Barta bounds for the 4fπ level of SN²²⁺ at R = 0.8

An electron in ℝ³ has H = −½Δ − 16/r_A − 7/r_B in atomic units, with A and B fixed 0.8 apart. With ξ = (r_A+r_B)/0.8 and η = (r_B−r_A)/0.8, 4fπ is ρe^(iφ)f(ξ)g(η), in cylindrical ρ and φ, where f has no node and g has 2 nodes. We enclose its energy E without any integral.

Bounds are rounded outwards (lower ones down, upper ones up). Gaps come from the printed bounds.

For E = −(25/8)p², 2r_Ar_B(H−E) acts on fg as the sum of
X = −(ξ²−1)∂² − 4ξ∂ + p²(ξ²−1) − 18.4ξ and Y = −(1−η²)∂² + 4η∂ + p²(1−η²) − 7.2η.
X's lowest eigenvalue α and Y's third β grow with p and cancel at 4fπ, so α + β ≥ 0 at some p proves E ≥ −(25/8)p². Barta's inequality, applied between the nodes, keeps them within the ranges of Xf/f and Yg/g for trial functions with the right numbers of nodes. These ratios have poles unless Xf and Yg vanish at the nodes.

From below, take p = 2.4115, t = (ξ−1)/(ξ+1) in [0,1), and f = (ξ+1)^(1.8151) e^(−2.4115ξ)h(t). Then Xf/f has the term (4.823×3.8151 − 18.4)ξ ≥ 0.0002273, and the rest is −12.3844 − 5.1097t − [t(1−t)²h″ + (2 − 8.0158t − 3.6302t²)h′]/h. Put h = exp(∫v dt) with v = 0.5292. That makes the rest
−13.4428 − 1.1478t + 2.4812t² − 0.2801t³,
whose turning and end values are −13.4428 at t = 0, −13.5793 at 0.24 and −12.3895 at 1. Adding the ξ term's 0.0002273, α ≥ −13.580.
Put g = (η+0.1882)(η−0.6664)exp(∫v dη) with v = ℓ + (η+0.1882)(η−0.6664)(−0.1048 − 0.0112η), where ℓ ≈ 0.8785 + 0.5236η has the least degree that makes Yg vanish at −0.1882 and 0.6664. Then Yg/g = 5.8153 − 7.2η − 5.8153η² − (1−η²)(1.3700 + 0.8266η + 0.1198η² − 0.1344η³ − 0.0030η⁴ + 0.0022η⁵ + 0.0001η⁶) + 4η(0.8916 + 0.5751η − 0.0994η² − 0.0112η³) − (−9.1477 − 4.4231η − 2.2393η² + 0.4085η³ + 0.0448η⁴), the last bracket coming from differentiating the factor (η+0.1882)(η−0.6664). That is
13.5930 − 0.0372η − 0.0253η² + 0.1547η³ + 0.0332η⁴ − 0.1366η⁵ − 0.0031η⁶ + 0.0022η⁷ + 0.0001η⁸,
whose turning and end values are 13.6147 at η = −1, 13.5834 at −0.74, 13.5986 at −0.25, 13.5833 at 0.36, 13.5948 at 0.81 and 13.5811 at 1. So β ≥ 13.581, α + β ≥ 0.001, and E ≥ −(25/8)(2.4115)² ≥ −18.173. Here and below, coefficients are shown rounded, but each step and value uses the exact ones.

From above, take p = 2.35, and f = (ξ+1)^(1.91) e^(−2.35ξ)h(t). Then Xf/f has the term (4.7×3.91 − 18.4)ξ ≤ −0.023, and the rest is −12.797 − 5.558t − [t(1−t)²h″ + (2 − 7.58t − 3.82t²)h′]/h. Put h = exp(∫v dt) with v = 0.49. That makes the rest
−13.777 − 2.084t + 2.352t² − 0.240t³,
whose turning and end values are −13.777 at t = 0, −14.262 at 0.48 and −13.749 at 1. Adding the ξ term's −0.023, α ≤ −13.77.
Put g = (η+0.19)(η−0.66)exp(∫v dη) with v = ℓ + (η+0.19)(η−0.66)(−0.1 − 0.01η), where ℓ ≈ 0.867 + 0.447η has the least degree that makes Yg vanish at −0.19 and 0.66. Then Yg/g = 5.523 − 7.2η − 5.523η² − (1−η²)(1.269 + 0.681η + 0.048η² − 0.112η³ − 0.0008η⁴ + 0.002η⁵ + 0.0001η⁶) + 4η(0.880 + 0.495η − 0.095η² − 0.01η³) − (−9.354 − 4.280η − 1.923η² + 0.391η³ + 0.04η⁴)
= 13.608 − 0.082η − 0.397η² + 0.021η³ − 0.031η⁴ − 0.114η⁵ − 0.0009η⁶ + 0.002η⁷ + 0.0001η⁸,
whose turning and end values are 13.352 at η = −1, 13.612 at −0.10 and 13.005 at 1. So β ≤ 13.62, α + β ≤ −0.15, and E ≤ −(25/8)(2.35)² ≤ −17.25.

At p = 2.4115, α's floor −13.580 becomes −17.50 without the coefficient 0.5292. At p = 2.4115, β's floor 13.581 becomes 12.53 with the node −0.1882 at −0.2382, 11.76 with the node −0.1882 at −0.1382, 9.15 with the node 0.6664 at 0.6164, 10.87 with the node 0.6664 at 0.7164, 13.04 without the coefficient −0.1048 and 13.572 without the coefficient −0.0112. Without (ξ+1)^(1.8151), Xf/f would fall like −8.754ξ and give no bound.

Tuning p, the nodes and the polynomials in the two exponents, of the listed degrees in t and η, gives these bounds on E. It starts from a fit to the finite-difference results below. The slack is how far the floors lie under α and β at the true p.
degrees | lower | upper | gap/(−E) | slack under α, β | time
0, 2 | −22.5 | −16.1 | 35% | 4, 0.2 | 50 ms
0, 3 | −22.2 | −16.3 | 33% | 4, 0.01 | 60 ms
1, 4 | −18.17 | −17.73 | 2.4% | 0.03, 0.005 | 60 ms
1, 5 | −18.17 | −17.74 | 2.4% | 0.03, 0.0003 | 70 ms
2, 6 | −18.135 | −18.121 | 0.077% | 0.007, 0.0001 | 70 ms
3, 8 | −18.1261 | −18.1248 | 0.0072% | 0.0001, 1×10⁻⁶ | 0.1 s
4, 10 | −18.125917 | −18.125861 | 0.00031% | 3×10⁻⁵, <10⁻⁶ | 0.2 s

Finite differences, uncertified, give E ≈ −18.1259 and α = −β ≈ −13.58, with g vanishing at η ≈ −0.188 and 0.666.